A particle in a convex heptagon

The vertices are A(0, 0), B(5, 0), C(7, 1), D(7, 2), E(6, 3), F(2, 4) and G(1, 4). Bound the lowest eigenvalue λ of the continuum −∇² with hard walls.

Bounds are rounded outwards (lower ones down, upper ones up), and mean energies are rounded up. Gaps and errors come from the printed bounds.

Each side has a linear function d that vanishes on it, and a point's distance from it is d/|∇d|.

side | function | length | value at (3, 2) | length/distance
AB | d₁ = y | 5 | 2 | 5/2
BC | d₂ = 2y + 5 − x | √5 | 6 | 5/6
CD | d₃ = 7 − x | 1 | 4 | 1/4
DE | d₄ = 9 − x − y | √2 | 4 | 1/2
EF | d₅ = 18 − x − 4y | √17 | 7 | 17/7
FG | d₆ = 4 − y | 1 | 2 | 1/2
GA | d₇ = 4x − y | √17 | 10 | 17/10

The area is S = 21.5, the perimeter P = 18.8965, and the last column adds up to Q = 8.7119. As 17d₁ + 4d₅ + d₇ = 72, the inradius is R ≤ 72/(17 + 4√17 + √17) ≤ 1.915. With j = 2.4048255… the first zero of J₀, the classical inequalities for convex regions give:

name | inequality | bound
Hersch | λ ≥ (π/2R)² | 0.6728
Makai | λ ≥ (πP/4S)² | 0.4765
Faber–Krahn | λ ≥ πj²/S | 0.8450
Pólya–Szegő | λ ≤ j²Q/2S | 1.172
Pólya | λ ≤ (πP/2S)² | 1.907

Next, |∇ψ|² = (∂yψ)² + (∂xψ)². The longest chords in these directions are 4×(0, 1) (between G and (1, 0)) and (27/4)×(1, 0) (between C and (1/4, 1)). On a chord t×v, the squared derivative along v costs at least π²/t², so λ ≥ π²(1/16 + 16/729) ≥ 0.8334.

Barta's bound is the infimum of −∇²φ/φ for a positive φ. With φ = d₁ d₃^0.9 d₄^0.1 d₅^0.9 d₇ that ratio is

0.09/d₃² + 0.18/d₄² + 1.53/d₅² + 0.2/(d₁d₄) + 7.2/(d₁d₅) + 2/(d₁d₇) − 0.18/(d₃d₄) − 1.62/(d₃d₅) + 7.2/(d₃d₇) − 0.9/(d₄d₅) + 0.6/(d₄d₇).

Exact Bernstein coefficients on 20 triangles show it to be at least 0.778. At (3.2, 2), where d = (2, 5.8, 3.8, 3.8, 6.8, 2, 10.8), it is 0.7802. This bound is below Faber–Krahn's.

Crouzeix–Raviart elements prove λ₂ ≥ 1.88, so Temple's bound is mean − variance/(1.88 − mean). The trial states are d₁d₂d₃d₄d₅d₆d₇ times a polynomial. The mean energy and variance below belong to the polynomial that is best for Temple, and Rayleigh's upper bound has its own.

degree | terms | mean | variance | Temple | Rayleigh | gap/Rayleigh | time
0 | 1 | 1.497 | 1.28 | no bound | 1.497 | – | 10 ms
1 | 3 | 1.210 | 0.558 | 0.377 | 1.174 | 68% | 10 ms
2 | 6 | 1.219 | 0.512 | 0.444 | 1.109 | 60% | 10 ms
4 | 15 | 1.193 | 0.423 | 0.577 | 1.063 | 46% | 20 ms
6 | 28 | 1.147 | 0.330 | 0.696 | 1.051 | 34% | 40 ms
8 | 45 | 1.120 | 0.259 | 0.779 | 1.0475 | 26% | 60 ms

Lehmann–Goerisch with 1001 quintic finite-element functions gives 1.045231 ≤ λ ≤ 1.045233. Measured from the latter, Temple's error at degree 8 is about 120 times Rayleigh's. At F, with 166.0°, ψ grows as r^1.08, but these polynomials as r².